Certifying the spin gap of a 12-site piece of the triangular lattice in the extended Hubbard model

The sites, with one orbital each, lie on a triangular grid:

   1
 2   3   4   5
       6       7   8
         9  10  11
              12

The 17 nearest-neighbour bonds are 1–2–3–4–5, 7–8, 9–10–11–12, 1–3, 3–6, 4–6, 5–7, 6–9, 7–10, 7–11, 8–11 and 10–12. The Hamiltonian is H = −t Σ hᵢⱼ + U Σ nᵢ↑nᵢ↓ + V Σ (nᵢ − 1)(nⱼ − 1), where hᵢⱼ = Σσ (c†ᵢσ cⱼσ + h.c.) hops along a bond. Here t = 1, U = 2 and V = 0.5 on the bonds, so energies are in units of t.

For 12 electrons in this finite lattice model, E(S) is the lowest energy with total spin S. Which spin lies lowest, and by how much?

Bounds are rounded outwards (lower ones down, upper ones up). Gaps and percentages come from the rounded numbers.

The one-electron levels are −3.1387, −2.6466, −1.3344, −1.1935, −0.2950, −0.1371, 1 (twice), 1.2950, 1.4852, 1.7717 and 2.1935, so 12 free electrons close a shell below a gap of 1.1371. The odd ring on sites 3, 4 and 6 puts the graph outside Lieb's theorem. The table has the first four of the seven possible spins.

S | multiplets | free electrons | E(S) ≤ (Lanczos vector)
0 | 226,512 | −17.49 | −12.979
1 | 382,239 | −16.35 | −12.142
2 | 196,625 | −15.06 | −11.094
3 | 44,044 | −12.57 | −9.205

The trial states suggest Δ = E(1) − E(0) ≈ 0.837, but a positive lower bound on Δ needs a lower bound on E(1) above −12.979. We minimize ⟨H⟩ over moments for which ⟨A†B⟩ is a positive semidefinite matrix, and verify the dual solution in interval arithmetic. The sector enters as ⟨A†Z⟩ = 0 for Z = Σnᵢ − 12 and the total Sᶻ − S and S⁺, which annihilate a multiplet's top state. Moments are averaged over the four permutations of the sites that preserve H. Rung 0 draws A and B from 1, cᵢσ, nᵢ, nᵢ↑nᵢ↓, cᵢ↑cᵢ↓ and the spins Sᵢ, and each later rung adds a family, all together with adjoints, spin-rotated images and i ↔ j.

rung | added | moments | seconds | E(0) ≥ | E(1) ≥ | Δ ≥ | Δ ≤
0 | – | 233 and 422 | 0.2 | −16.812 | −16.091 | −3.112 | 4.670
1 | nᵢ↓cᵢ↑ on the 12 sites | 324 and 604 | 0.3 | −14.475 | −13.805 | −0.826 | 2.333
2 | c†ᵢσ cⱼσ′ and cᵢσ cⱼσ′ on the 17 bonds | 918 and 2164 | 7.5 | −13.500 | −12.867 | 0.112 | 1.358
3 | Sᶻᵢcⱼ↑ + S⁻ᵢcⱼ↓ on the 17 bonds | 1366 and 3075 | 14 | −13.326 | −12.646 | 0.333 | 1.184

Rung 2 is the first to prove Δ > 0, and the last bracket is 102% as wide as the expected gap. For the other spins, rung 1 without the condition on S⁺ gives E(S) ≥ −12.558 for all S ≥ 2. So the ground state is a singlet, and these bounds put every other spin at least 0.333 higher. The differences of each rung's two lower bounds, 0.670, 0.633 and 0.680 from rung 1 on, are only estimates. At rung 2, a rotation-invariant mixture with only ⟨S²⟩ ≥ 2 has 918 moments and gives E(1) ≥ −13.454, a loss of 0.587. Keeping Sᶻ = 1 but dropping the condition on S⁺ gives −12.870, a loss of 0.003.

Some uncertified moments at rung 3, beside the symmetry-averaged trial states', are:

moment | S = 0, optimum | S = 0, trial | S = 1, optimum | S = 1, trial
⟨Sᶻ₁⟩ | 0.000 | 0.000 | 0.169 | 0.306
⟨Sᶻ₃⟩ | 0.000 | 0.000 | 0.024 | −0.035
⟨Sᶻ₄⟩ | 0.000 | 0.000 | 0.036 | 0.026
⟨Sᶻ₅⟩ | 0.000 | 0.000 | 0.083 | 0.051
⟨Sᶻ₇⟩ | 0.000 | 0.000 | 0.059 | 0.053
⟨Sᶻ₈⟩ | 0.000 | 0.000 | 0.122 | 0.042
⟨Sᶻ₁₁⟩ | 0.000 | 0.000 | 0.039 | 0.077
⟨h₁₂⟩ | 1.576 | 1.625 | 0.937 | 0.354
⟨h₁₃⟩ | 0.831 | 0.821 | 0.935 | 1.089
⟨h₃₄⟩ | 0.980 | 0.998 | 0.849 | 0.767
⟨h₄₅⟩ | 1.182 | 1.163 | 1.194 | 1.335
⟨h₄₆⟩ | 0.887 | 0.892 | 0.934 | 0.899
⟨h₅₇⟩ | 1.205 | 1.219 | 1.057 | 1.008
⟨h₇₈⟩ | 1.001 | 1.027 | 0.911 | 1.158
⟨h₇,₁₀⟩ | 0.642 | 0.595 | 0.656 | 0.480
electrons per orbital at −0.2950 | 1.917 | 1.946 | 1.596 | 1.924
electrons per orbital at −0.1371 | 1.896 | 1.929 | 1.359 | 1.014
electrons per orbital at 1.0000 | 0.072 | 0.045 | 0.487 | 0.528
electrons per orbital at 1.2950 | 0.040 | 0.036 | 0.078 | 0.034

For other values of V the first rungs give these lower bounds on Δ.

V | E(0) ≤ | E(1) ≤ | difference | rung 1 | rung 2
0 | −12.025 | −11.222 | 0.803 | −0.132 | 0.079
0.25 | −12.479 | −11.659 | 0.820 | −0.461 | 0.109
1 | −14.142 | −13.283 | 0.859 | −1.783 | 0.055
2 | −17.517 | −17.149 | 0.368 | −4.668 | −1.007